The Hartree–Fock weight in OHCHCHCHO, from energy moments

C₃H₄O₂ is the planar all-trans zigzag OH–CH–CH–CH–O, numbered 1 to 5 in that order. Its chain bonds lie in the yz plane at ±30° to +y, with the even atoms towards +z, and all its angles are 120°, with the zigzag continued by the H on O1. It has O1–C2 = 1.34, C2–C3 = 1.35, C3–C4 = 1.46, C4–O5 = 1.22, O–H = 0.97 and C–H = 1.09 Å. Ĥ is the Coulomb Hamiltonian of 6 π electrons (32 more are frozen) in 5 orbitals: π₁² π₂² π₃² of Hartree–Fock (RHF) in cc-pVDZ, and the 2 virtual π combinations closest to the STO-3G space. Its rounded integrals define a finite-basis problem, not the continuum one. Energies are in mEh, with totals counted from E(RHF) = −265.640 Eh. The Fock levels are π₁ −605 (73% on O1), π₂ −520 (51% on O5), π₃ −355 (45% on C3), π₄ 186 (36% on C2) and π₅ 363. Percentages are uncertified weights of orbitals on atoms and, below, of vectors in excitations i → a of the RHF determinant (only the largest are listed).

ψ is the lowest of 50 ¹A′ states (in Cs), with energy E₀. Bound w = |⟨Φ|ψ⟩|², for the RHF determinant Φ, from its Lanczos coefficients a_k (diagonal) and b_k, which encode its energy moments, and a sharp floor under the second level. Bounds are rounded outwards. Widths are taken from the printed bounds; other table entries, intermediate steps and diagnostics use unrounded values.

As exceptions, (V/D)², the share of the variance and the share of the slack come from the printed numbers.

The second ¹A′ level (79% π₃ → π₄), rounded down, is β = 303. A verified Cholesky factorization of Ĥ − β plus a rank-one term proves that only ψ lies below it (this step needs the whole matrix, and is not timed below). So w is Φ's whole weight below 303. These are the heaviest excitations in ψ, each with the norm V and mean energy D of its part of ĤΦ, and the first-order weight (V/D)² (all uncertified):
excitation | coupling V | energy D | (V/D)² | weight in ψ
π₃² → π₄² | 76 | 658 | 0.013 | 0.014
π₂² → π₄ π₅ | 84 | 1312 | 0.0041 | 0.0089
π₂² → π₄² | 84 | 1018 | 0.0068 | 0.0086
π₂ π₃ → π₄ π₅ | 73 | 1043 | 0.0049 | 0.0082
π₃² → π₄ π₅ | 44 | 927 | 0.0023 | 0.0058

Their V² make up 65% of the variance, b₁² = 204.73². With a₁ = 0, Cantelli's inequality gives w ≥ 303²/(303² + 204.73²) ≈ 0.686. Next, a₂ = 880.34, so the Ritz values are 440.17 ∓ √(440.17² + 204.73²) = −45.28 and 925.62. As E₀ is below the first, averaging (Ĥ − 925.62)² in Φ gives w ≤ (204.73² + 925.62²)/970.90² ≈ 0.954 (Gauss). For the other side, the pivots of the Lanczos matrix minus β start from d₁ = −303, with d₂ = 880.34 − 303 + 204.73²/303 = 715.7. Closing the chain with a* = β + b₂²/d₂ = 303 + 335.45²/715.7 = 460.2 makes β an eigenvalue, with the levels −58.1, 303 and 1095.7 (Gauss–Radau) and the lowest eigenvector (1, −0.2838, 0.1837). No spectrum with these moments has less weight below β (Chebyshev–Markov–Stieltjes), so w ≥ 1/(1 + 0.2838² + 0.1837²) ≈ 0.897.

Repeating this for 7 steps (0.5 ms to find a_k and b_k), the lowest levels also enclose E₀ (Lehmann, Ritz). The last column uses the uncertified w = 0.93356:
k | a_k | b_k | d_k | a* | E₀ ≥ | E₀ ≤ | w ≥ | w ≤ | width/(1 − w)
1 | 0 | 205 | −303 | 165 | −138.4 | 0 | 0.686 | 1 | 4.7
2 | 880 | 335 | 716 | 460 | −58.2 | −45.2 | 0.897 | 0.954 | 0.86
3 | 1326 | 618 | 866 | 744 | −52.0 | −49.4 | 0.927 | 0.942 | 0.23
4 | 1580 | 891 | 836 | 1251 | −51.15 | −50.36 | 0.9318 | 0.9377 | 0.089
5 | 1793 | 567 | 542 | 896 | −50.98 | −50.80 | 0.9331 | 0.9348 | 0.026
6 | 1327 | 546 | 430 | 996 | −50.947 | −50.911 | 0.93347 | 0.93387 | 0.0060
7 | 1514 | 746 | 518 | 1377 | −50.9416 | −50.9326 | 0.93352 | 0.93365 | 0.0020

At k = 3, 44% of the slack is in the lower bound, whose spectrum puts 0.031 at 303. The true second level has 0.0054, and the heaviest excited levels have 0.010 at 601 (51% π₃² → π₄²), 0.0089 at 768 (34% π₃² → π₄ π₅) and 0.017 at 898 (45% π₂² → π₄²), uncertified. Lowering β to 126 or 20 would leave w ≥ 0.896 or 0.745. Knowing E₀ = −50.94 would give Eckart's w ≥ 303/353.94 ≈ 0.856, and Gordon's w ≤ 1/(1 + (50.94/204.73)²) ≈ 0.942, and then [0.9276, 0.9360] at k = 2, [0.9327, 0.9343] at k = 3 and [0.93332, 0.93374] at k = 4.

Varying C2–C3, with new orbitals each time:
C2–C3 | b₁ | a₂ | b₂ | β | w ≥ (Cantelli) | w at k = 2 | w later | heaviest excitation
1.20 Å | 206 | 927 | 323 | 343 | 0.735 | [0.915, 0.958] | [0.9421, 0.9459] at k = 4 | 1.3% π₂² → π₄²
1.35 Å | 205 | 880 | 335 | 303 | 0.686 | [0.897, 0.954] | [0.9331, 0.9348] at k = 5 | 1.4% π₃² → π₄²
1.50 Å | 203 | 854 | 354 | 259 | 0.618 | [0.873, 0.952] | [0.9211, 0.9241] at k = 5 | 2.4% π₃² → π₄²
1.60 Å | 202 | 849 | 365 | 225 | 0.553 | [0.852, 0.952] | [0.9126, 0.9174] at k = 5 | 3.1% π₃² → π₄²

So w falls at each step from 1.20 Å to 1.60 Å.